Bounding H² instead of H: a compass model on two triangles that share a side

Each site has a spin ½ with Pauli matrices X, Y, Z, and a string is a product of these. Enclose the lowest eigenvalue E₀ of
  (a) H = Z₁Z₂ + X₁X₃ + Y₂Y₃ + X₂X₄ + Z₃Z₄
  (b) H = Y₁Y₂ + X₁X₃ + 4Z₂Z₃ + X₂X₄ + 2Y₃Y₄
  (c) H = −2Z₁Z₂ − 2X₁X₃ − Y₂Y₃ − 2X₂X₄ − 2Z₃Z₄
  (d) H = −3X₁X₂ − 3Y₁Y₃ − 2Z₂Z₃ − Y₂Y₄ − X₃X₄

Bounds are rounded outwards (lower ones down, upper ones up). Percentages come from the rounded numbers as printed.

(a) A sum Σ aP of mutually anticommuting strings squares to Σ a², so it is at least −√(Σ a²). Splitting the terms into such groups,
  Z₁Z₂ + X₁X₃ ≥ −√(1 + 1) = −√2
  Y₂Y₃ + X₂X₄ + Z₃Z₄ ≥ −√(1 + 1 + 1) = −√3
and E₀ ≥ −√2 − √3 ≥ −3.1463.

In H², only commuting pairs leave cross terms:
  2(Z₁Z₂)(Z₃Z₄) = 2Z₁Z₂Z₃Z₄
  2(X₁X₃)(X₂X₄) = 2X₁X₂X₃X₄
So H² = 5 + 2Z₁Z₂Z₃Z₄ + 2X₁X₂X₃X₄.

Grouping again,
  2X₁X₂X₃X₄ + 2Z₁Z₂Z₃Z₄ ≤ 4 (term by term)
Thus H² ≤ 9 and E₀ ≥ −3.

For an upper bound, start from the uniform mixture with Z₁Z₂ = Z₃Z₄ = −1. With c = cos θ and s = sin θ, U = exp(iθG/2) has U†PU = cP + i·sPG if P anticommutes with G. Apply U in turn for
  G = Z₁X₂Y₃, c₁ = 15/17, s₁ = 8/17
  G = Y₁Z₂X₃, c₂ = 15/17, s₂ = −8/17
  G = Z₁Y₂X₄, c₃ = 12/13, s₃ = −5/13
Only products of the fixed strings have nonzero means in the starting state, so ⟨Z₁Z₂⟩ = ⟨Z₃Z₄⟩ = −c₁c₂c₃ = −2700/3757, ⟨X₁X₃⟩ = c₁s₂c₃ = −1440/3757, ⟨Y₂Y₃⟩ = −s₁ = −8/17, ⟨X₂X₄⟩ = c₁c₂s₃ = −1125/3757. This gives ⟨H⟩ = −2700/3757 − 1440/3757 − 8/17 − 1125/3757 − 2700/3757 = −9733/3757 ≤ −2.5906.

Hence −3 ≤ E₀ ≤ −2.5906, a gap of 16% of the trial energy's depth below the spectrum's mean (at 0). Numerically (uncertified) E₀ ≈ −3.0000, so the upper bound has all of the slack.

(b) Grouping the terms,
  Y₁Y₂ + X₁X₃ ≥ −√(1 + 1) = −√2
  4Z₂Z₃ + X₂X₄ + 2Y₃Y₄ ≥ −√(16 + 1 + 4) = −√21
and E₀ ≥ −√2 − √21 ≥ −5.9968.

The cross terms are
  2(Y₁Y₂)(2Y₃Y₄) = 4Y₁Y₂Y₃Y₄
  2(X₁X₃)(X₂X₄) = 2X₁X₂X₃X₄
So H² = 23 + 4Y₁Y₂Y₃Y₄ + 2X₁X₂X₃X₄.

Grouping again,
  2X₁X₂X₃X₄ + 4Y₁Y₂Y₃Y₄ ≤ 6 (term by term)
Thus H² ≤ 29 and E₀ ≥ −√29 ≥ −5.3852.

For an upper bound, take these blocks side by side (unnormalized, with Z = 1 on ↑):
  |↑⟩ + i|↓⟩ on site 1, with ⟨X₁⟩ = 0, ⟨Y₁⟩ = 1
  |↑↑↑⟩ + i|↑↓↑⟩ + 3|↑↓↓⟩ − 3i|↓↑↑⟩ − |↓↑↓⟩ − i|↓↓↓⟩ on sites 2, 3 and 4, with ⟨Y₂⟩ = ⟨Y₃Y₄⟩ = −6/11, ⟨X₃⟩ = 0, ⟨X₂X₄⟩ = −2/11, ⟨Z₂Z₃⟩ = −9/11
A term's mean is the product of its parts' means in the blocks. This gives ⟨H⟩ = −6/11 + 4·(−9/11) − 2/11 + 2·(−6/11) = −56/11 ≤ −5.0909.

Hence −5.3852 ≤ E₀ ≤ −5.0909, a gap of 5.8% of the trial energy's depth below the spectrum's mean (at 0). Numerically E₀ ≈ −5.38516, so the upper bound has all of the slack, but for rounding.

(c) Grouping the terms,
  −2Z₁Z₂ − 2X₁X₃ ≥ −√(4 + 4) = −2√2
  −Y₂Y₃ − 2X₂X₄ − 2Z₃Z₄ ≥ −√(1 + 4 + 4) = −3
and E₀ ≥ −3 − 2√2 ≥ −5.8285.

The cross terms are
  2(−2Z₁Z₂)(−2Z₃Z₄) = 8Z₁Z₂Z₃Z₄
  2(−2X₁X₃)(−2X₂X₄) = 8X₁X₂X₃X₄
So H² = 17 + 8Z₁Z₂Z₃Z₄ + 8X₁X₂X₃X₄.

Grouping again,
  8X₁X₂X₃X₄ + 8Z₁Z₂Z₃Z₄ ≤ 16 (term by term)
Thus H² ≤ 33 and E₀ ≥ −√33 ≥ −5.7446.

For an upper bound, take these blocks side by side:
  4|↑↑⟩ + |↓↓⟩ on sites 1 and 3, with ⟨Z₁⟩ = ⟨Z₃⟩ = 15/17, ⟨Y₃⟩ = 0, ⟨X₁X₃⟩ = 8/17
  4|↑↑⟩ + |↓↓⟩ on sites 2 and 4, with ⟨Y₂⟩ = 0, ⟨Z₂⟩ = ⟨Z₄⟩ = 15/17, ⟨X₂X₄⟩ = 8/17
This gives ⟨H⟩ = −2·(15/17)·(15/17) − 2·(8/17) − 2·(8/17) − 2·(15/17)·(15/17) = −1444/289 ≤ −4.9965.

Hence −5.7446 ≤ E₀ ≤ −4.9965, a gap of 15% of the trial energy's depth below the spectrum's mean (at 0). Numerically E₀ ≈ −5.74456, so the upper bound has all of the slack, but for rounding.

(d) Grouping the terms,
  −3X₁X₂ − 2Z₂Z₃ − 3Y₁Y₃ ≥ −√(9 + 4 + 9) = −√22
  −X₃X₄ − Y₂Y₄ ≥ −√(1 + 1) = −√2
and E₀ ≥ −√2 − √22 ≥ −6.1047.

The cross terms are
  2(−3X₁X₂)(−X₃X₄) = 6X₁X₂X₃X₄
  2(−3Y₁Y₃)(−Y₂Y₄) = 6Y₁Y₂Y₃Y₄
So H² = 24 + 6X₁X₂X₃X₄ + 6Y₁Y₂Y₃Y₄.

Grouping again,
  6X₁X₂X₃X₄ + 6Y₁Y₂Y₃Y₄ ≤ 12 (term by term)
Thus H² ≤ 36 and E₀ ≥ −6.

For an upper bound, take these blocks side by side:
  7|↑↑↑⟩ + 4|↑↑↓⟩ − 3|↑↓↑⟩ − 3|↓↑↓⟩ + 4|↓↓↑⟩ + 7|↓↓↓⟩ on sites 1, 2 and 3, with ⟨Y₂⟩ = 0, ⟨X₃⟩ = ⟨X₁X₂⟩ = 28/37, ⟨Y₁Y₃⟩ = 21/37, ⟨Z₂Z₃⟩ = 12/37
  |↑⟩ + |↓⟩ on site 4, with ⟨X₄⟩ = 1, ⟨Y₄⟩ = 0
This gives ⟨H⟩ = −3·(28/37) − 3·(21/37) − 2·(12/37) − 28/37 = −199/37 ≤ −5.3783.

Hence −6 ≤ E₀ ≤ −5.3783, a gap of 12% of the trial energy's depth below the spectrum's mean (at 0). Numerically E₀ ≈ −6.0000, so the upper bound has all of the slack.